Casimir bounds for a Heisenberg magnet on an infinite decorated chain of four sites per cell

Site i has spin sᵢ and spin vector Sᵢ (ħ = 1). H is the sum of h over all shifts of the site numbers by multiples of 4. Enclose the ground-state energy per cell, e₀, for
  (a) h = 4S₁·S₃ + 4S₂·S₃ + 5S₃·S₄ + 4S₄·S₅, with spin 1 on sites 1, 2 and 4; 1/2 on site 3
  (b) h = S₁·S₃ + S₂·S₃ + 2S₃·S₄ + S₄·S₅, with all spins 3/2
  (c) h = 2S₁·S₃ + S₂·S₃ + 3S₃·S₄ + 3S₄·S₅, with spin 1/2 on sites 1, 3 and 4; 1 on site 2
  (d) h = 2S₁·S₃ + 2S₂·S₃ + S₃·S₄ + 2S₄·S₅, with spin 1/2 on site 1; 1 on sites 2, 3 and 4

Bounds are rounded outwards (lower ones down, upper ones up). Percentages come from the rounded numbers as printed.

(a) Giving each term its own lowest eigenvalue, e₀ ≥ −21. Larger blocks can do better, and the addition of angular momenta solves some of them. Translates of a term count as the same term.

If the spins of two groups of sites add up to p ≥ q, the scalar product of their spin vectors is at least −q(p + 1). Allowing stars (a site with some of its neighbours), write h as the sum of the left sides in
  3S₅·S₄ ≥ −3·1·2 = −6
  4S₃·(S₁ + S₂ + S₄) ≥ −4·(1/2)·4 = −8
  S₄·(S₃ + S₅) ≥ −1·(5/2) = −5/2
The shared terms add up: 3 + 1 = 4 for S₄·S₅; 4 + 1 = 5 for S₃·S₄. So e₀ ≥ −33/2 = −16.5.

For an upper bound, take the state, repeated every eight sites, with
  S₃ + S₅ (spin 3/2) and S₂ + S₄ (spin 2) coupled to spin 1/2 down, with scalar product −9/2 and ⟨S₂ᶻ⟩ = ⟨S₄ᶻ⟩ = −1/2, ⟨S₃ᶻ⟩ = 1/6, ⟨S₅ᶻ⟩ = 1/3
  S₇ + S₉ (spin 3/2) and S₆ + S₈ (spin 2) coupled to spin 1/2 up, with scalar product −9/2 and ⟨S₆ᶻ⟩ = ⟨S₈ᶻ⟩ = 1/2, ⟨S₇ᶻ⟩ = −1/6, ⟨S₉ᶻ⟩ = −1/3
In a group of sites at its largest spin p, Sᵢ acts as sᵢ/p times the group's spin, and an inner bond gives sᵢsⱼ. The moments follow from a rule: if spins p and q are coupled to total spin S with Sᶻ = S, the first has the mean z component [S(S+1) + p(p+1) − q(q+1)]/(2S + 2). A bond between separate factors of the state gives ⟨Sᵢᶻ⟩⟨Sⱼᶻ⟩. Two cells give e₀ ≤ [4·(−1/3)·(1/6) + 4·(−3/4) + 5·(−3/4) + 4·(−3/2) + 4·(1/3)·(−1/6) + 4·(−3/4) + 5·(−3/4) + 4·(−3/2)]/2 = −467/36 ≤ −12.9722.

Hence −16.5 ≤ e₀ ≤ −12.9722, a gap of 27% of the trial energy's depth below the spectrum's mean (at 0). A ring of 8 sites gives −14.941 (uncertified).

(b) Term by term, e₀ ≥ −75/4.

Allowing stars, write h as the sum of the left sides in
  S₃·(S₁ + S₂ + S₄) ≥ −(3/2)·(11/2) = −33/4
  S₄·(S₃ + S₅) ≥ −(3/2)·4 = −6
Here 1 + 1 = 2 for S₃·S₄. So e₀ ≥ −57/4 = −14.25.

For an upper bound, take the state, repeated every eight sites, with
  S₁ + S₂ + S₄ (spin 9/2) and S₃ coupled to spin 3 up, with scalar product −33/4 and ⟨S₁ᶻ⟩ = ⟨S₂ᶻ⟩ = ⟨S₄ᶻ⟩ = 11/8, ⟨S₃ᶻ⟩ = −9/8
  S₅ + S₆ + S₈ (spin 9/2) and S₇ coupled to spin 3 down, with scalar product −33/4 and ⟨S₅ᶻ⟩ = ⟨S₆ᶻ⟩ = ⟨S₈ᶻ⟩ = −11/8, ⟨S₇ᶻ⟩ = 9/8
Two cells give e₀ ≤ [−11/4 − 11/4 + 2·(−11/4) + (11/8)·(−11/8) − 11/4 − 11/4 + 2·(−11/4) + (−11/8)·(11/8)]/2 = −825/64 ≤ −12.8906.

Hence −14.25 ≤ e₀ ≤ −12.8906, a gap of 11% of the trial energy's depth below the spectrum's mean (at 0).

(c) Term by term, e₀ ≥ −7.

Allowing stars, write h as the sum of the left sides in
  S₅·(S₄ + S₇) ≥ −(1/2)·2 = −1
  S₃·(S₁ + S₂ + S₄) ≥ −(1/2)·3 = −3/2
  2S₄·(S₃ + S₅) ≥ −2·(1/2)·2 = −2
Here 1 + 2 = 3 for S₄·S₅, S₃·S₄; 1 + 1 = 2 for S₁·S₃. So e₀ ≥ −9/2 = −4.5.

For an upper bound, take the state, repeated every eight sites, with
  S₃ + S₅ (spin 1) and S₄ coupled to spin 1/2 down, with scalar product −1 and ⟨S₃ᶻ⟩ = ⟨S₅ᶻ⟩ = −1/3, ⟨S₄ᶻ⟩ = 1/6
  S₈ and S₇ + S₉ (spin 1) coupled to spin 1/2 up, with scalar product −1 and ⟨S₇ᶻ⟩ = ⟨S₉ᶻ⟩ = 1/3, ⟨S₈ᶻ⟩ = −1/6
  S₂ᶻ = 1, S₆ᶻ = −1
Two cells give e₀ ≤ [2·(1/3)·(−1/3) − 1/3 + 3·(−1/2) + 3·(−1/2) + 2·(−1/3)·(1/3) + (−1)·(1/3) + 3·(−1/2) + 3·(−1/2)]/2 = −32/9 ≤ −3.5555.

Hence −4.5 ≤ e₀ ≤ −3.5555, a gap of 27% of the trial energy's depth below the spectrum's mean (at 0). A ring of 12 sites gives −4.011.

(d) Term by term, e₀ ≥ −10.

Allowing stars, write h as the sum of the left sides in
  2S₅·S₄ ≥ −2
  S₃·(S₁ + S₂) ≥ −1·(5/2) = −5/2
  S₃·(S₁ + S₂ + S₄) ≥ −1·(7/2) = −7/2
Here 1 + 1 = 2 for S₁·S₃, S₂·S₃. So e₀ ≥ −8.

For an upper bound, take the state, repeated every eight sites, with
  S₅ + S₆ (spin 3/2) and S₄ + S₇ (spin 2) coupled to spin 1/2 down, with scalar product −9/2 and ⟨S₄ᶻ⟩ = ⟨S₇ᶻ⟩ = −1/2, ⟨S₅ᶻ⟩ = 1/6, ⟨S₆ᶻ⟩ = 1/3
  S₉ and S₈ coupled to spin 1/2 up, with scalar product −1 and ⟨S₈ᶻ⟩ = 2/3, ⟨S₉ᶻ⟩ = −1/6
  the singlet S₂·S₃ = −2
Two cells give e₀ ≤ [2·(−2) + 2·(−3/4) + 2·(−3/4) + 2·(−3/2) + (−1/2)·(2/3) + 2·(−1)]/2 = −37/6 ≤ −6.1666.

Hence −8 ≤ e₀ ≤ −6.1666, a gap of 30% of the trial energy's depth below the spectrum's mean (at 0). A ring of 8 sites gives −7.259.